Two fermions and an impurity in a one-dimensional trap

Two identical fermions A of mass 6 and an atom B of mass 1 move on a continuous line, each in a harmonic trap with ħ = ω = 1. Pairs repel by gδ(x − x′), with g(AB) = 3. E is the third level of odd parity of the internal motion, without the centre of mass's ½.

Bounds are rounded outwards (lower ones down, upper ones up). Gaps come from the printed numbers.

In mass-scaled coordinates this is a plane oscillator, where a pair of reduced mass μ makes a δ line of strength γ = g√μ: 3√(6/7) = 2.7775 for AB. Each ordering fills a wedge of angle φ, with cos²φ = 3 × (6/7)/6² = 1/14 (74.50°) for AAB and cos²φ = (6/7) × (6/7)/1² = 36/49 (31.00°) for ABA. Free levels are 2, 4, 4, 6, 6, 6, 8, 8, …, and hard cores on all three pairs give 1 + 360°/74.50° in AAB, so 4 ≤ E ≤ 5.833.

In the free states with (2, 1) and (0, 3) quanta along and across AA, √π V = 2 × 2.7775 × [[0.3008, 0.1518], [0.1518, 0.8078]] ≈ [[1.671, 0.843], [0.843, 4.487]], with eigenvalues 1.438 and 4.720, so first order estimates 4 + 4.720/√π = 6.663, beyond even the hard-core value.

Weinstein weakens each line by letting it act on only n Hermite modes. With G their free resolvent, each negative eigenvalue of 1/γ + G(ε) is a level lifted above ε. Take ε = 4.94 and the mode x exp(−x²/2), which leaves 3.44 for the motion across. On one line G = Γ(−1.47)/2Γ(−0.97) = −0.035857. Between lines whose directions differ by θ, √π G = Σⱼ C(2j, j) 4⁻ʲ cos²ʲ⁻¹θ (cos²θ − 2j sin²θ)/(2j + 2 − ε):
AB and the other AB, θ = 180° − 31.00°: −√(36/49) × [−1/2.94 − (5/49)/0.94 − (216/2401)/1.06 − (2430/16807)/3.06 − 0.150/5.06 + …], so the whole series gives G = 0.325115.
On the normalized difference of the AB modes, 1/γ + G = 0.360041 − 0.035857 − 0.325115 ≈ −0.00093. Of three free levels under 4.94, two can stay, so E ≥ 4.94. At 4.99, 0.032 lifts zero of three, too few.

Rayleigh–Ritz with polynomials in each wedge's polar coordinates gives upper bounds. Gaps are relative to the shift from 4, about 1.16.
n | trial functions | lower | upper | gap | time
1 | hard cores | 4.94 | 5.84 | 78% | 50 ms
2 | hard cores | 5.12 | 5.84 | 62% | 60 ms
4 | 40 | 5.1631 | 5.1643 | 0.10% | 80 ms
8 | 84 | 5.163838 | 5.163907 | 0.0059% | 0.11 s
16 | 180 | 5.1638964 | 5.1639055 | 0.00078% | 0.28 s
32 | 288 | 5.1639039 | 5.1639055 | 0.00014% | 0.82 s
So 5.1639039 ≤ E ≤ 5.1639055.

The same methods enclose the other low levels of this symmetry.
level | free | bounds (lower at n = 8) | all cores hard
lowest | 2 | [3.127829, 3.127859] | 1 + 180°/74.50° ≈ 3.416 in AAB
second | 4 | [4.937739, 4.937791] | 3 + 180°/74.50° ≈ 5.416 in AAB
fourth | 6 | [6.091971, 6.091972] | 1 + 180°/31.00° ≈ 6.806 in ABA
fifth | 6 | [6.83571, 6.83585] | 5 + 180°/74.50° ≈ 7.416 in AAB
sixth | 6 | [7.14064, 7.14085] | 3 + 360°/74.50° ≈ 7.832 in AAB

Scaling all couplings:
g(AB) | lower at n = 16 | upper
0.3 | 4.2433559 | 4.2433562
1.5 | 4.8456946 | 4.8457019
6 | 5.5031079 | 5.5031089
30 | 5.7934947 | 5.7934948